The Neumann gap of a polyomino of 20 squares

· · A B C · · ·
· · D E F G H I
· J K L M · N ·
O P Q R · · · ·
S T · · · · · ·

With ∂ψ/∂n = 0 on the boundary of these 20 unit squares, the continuum −∇² has λ₁ = 0. Bound λ₂. Refine the bounds with high-order elements.

Bounds are rounded outwards (lower ones down, upper ones up). Widths come from the printed bounds.

Let m be the mean of ψ on a square. Over adjacent pairs, Σ(m − m′)² ≤ ∫|∇ψ|², and the variance within the squares is at most ∫|∇ψ|²/π². Adding the variances between and within them gives 1/λ₂ ≤ 1/a + 1/π², where a is the gap of the squares' graph Laplacian.

Dropping AD, CF, DK, FM, PQ, QR and ST leaves a tree. Join every pair of squares by its path. By Cauchy–Schwarz, 20/a is at most the largest total length of the paths through one link.

link | smaller side | sizes | each side's summed distances to it | total length
EL | ABCDEFGHIN | 10, 10 | 20, 23 | 10×10 + 10×20 + 10×23 = 530
KL | JKOPQST | 7, 13 | 14, 32 | 7×13 + 13×14 + 7×32 = 497
JK | JOPST | 5, 15 | 8, 46 | 5×15 + 15×8 + 5×46 = 425
EF | FGHIN | 5, 15 | 9, 39 | 5×15 + 15×9 + 5×39 = 405
JP | OPST | 4, 16 | 4, 61 | 4×16 + 16×4 + 4×61 = 372
FG | GHIN | 4, 16 | 5, 54 | 4×16 + 16×5 + 4×54 = 360
GH | HIN | 3, 17 | 2, 70 | 3×17 + 17×2 + 3×70 = 295
BE | ABC | 3, 17 | 2, 48 | 3×17 + 17×2 + 3×48 = 229
OP | OS | 2, 18 | 1, 78 | 2×18 + 18×1 + 2×78 = 210
OS | S | 1, 19 | 0, 96 | 19 + 96 = 115
HI | I | 1, 19 | 0, 88 | 19 + 88 = 107
HN | N | 1, 19 | 0, 88 | 19 + 88 = 107
PT | T | 1, 19 | 0, 80 | 19 + 80 = 99
AB | A | 1, 19 | 0, 66 | 19 + 66 = 85
BC | C | 1, 19 | 0, 66 | 19 + 66 = 85
KQ | Q | 1, 19 | 0, 58 | 19 + 58 = 77
DE | D | 1, 19 | 0, 52 | 19 + 52 = 71
LM | M | 1, 19 | 0, 52 | 19 + 52 = 71
LR | R | 1, 19 | 0, 52 | 19 + 52 = 71

So a ≥ 2/53 and λ₂ ≥ 0.0375. The full Laplacian has the diagonal (2, 3, 2, 3, 4, 4, 2, 3, 1, 2, 4, 4, 2, 1, 2, 4, 3, 2, 2, 2). With 0.111 taken off it, the pivots are 1.89, 2.36, 1.47, 2.21, 2.59, 2.46, 1.48, 2.21, 0.437, 1.89, 2.69, 2.66, 0.523, −0.287, 1.89, 2.73, 2.00, 1.01, 1.21, 0.0081. Only N's is negative, so a > 0.111 and λ₂ ≥ 0.109. From above, try a bilinear ψ with these corner values:

  ·   ·  −1   0   3   4   ·   ·   ·
  ·   ·  −2  −1   2   7  16  22  24
  ·  −9  −6  −3   1   6  18  22  24
−14 −12  −9  −6  −2   2  22  21   ·
−14 −14 −11  −6  −5   ·   ·   ·   ·
−15 −14 −14   ·   ·   ·   ·   ·   ·

Summed from A to T, ∫|∇ψ|² = (12 + 60 + 76 + 82 + 88 + 156 + 672 + 160 + 24 + 108 + 108 + 150 + 196 + 52 + 16 + 78 + 106 + 60 + 4 + 36)/6 = 374, ∫ψ² = (42 + 66 + 610 + 364 + 46 + 654 + 5304 + 13768 + 19056 + 2970 + 1350 + 300 + 208 + 15520 + 6568 + 4800 + 2356 + 840 + 7312 + 6336)/36 = 4915/2 and ∫ψ = −5/4. Without its mean, ψ gives λ₂ ≤ 0.153. On triangles of diameter h, Crouzeix–Raviart elements with Liu's correction, and conforming linear ones, give these lower and upper bounds:

h | edges | lower | upper | width/upper | time
1 | 134 | 0.121 | 0.153 | 21% | 10 ms
1/2 | 508 | 0.129 | 0.142 | 9.2% | 40 ms
1/4 | 1976 | 0.1324 | 0.1373 | 3.6% | 60 ms
1/8 | 7792 | 0.1338 | 0.1357 | 1.4% | 0.4 s (also bounding λ₃ to λ₆)

The finest mesh also proves λ₃ ≥ ρ = 0.315. For a normalized trial state u of energy Λ < ρ and a field σ with div σ = −Λu and σ·n = 0 on the walls, let η² = ∫|σ − ∇u|². Lehmann–Goerisch gives 1/λ₂ ≤ 1/Λ + ρη²/(Λ²(ρ − Λ)).

degree | triangles | η² | lower | upper Λ | width/upper | time
2 | 80 | 0.0037 | 0.1310 | 0.13732 | 4.6% | 20 ms
3 | 272, graded | 4.84×10⁻⁵ | 0.134690 | 0.134775 | 0.063% | 50 ms
4 | 464, graded | 1.34×10⁻⁶ | 0.1347382 | 0.13474063 | 0.0018% | 0.1 s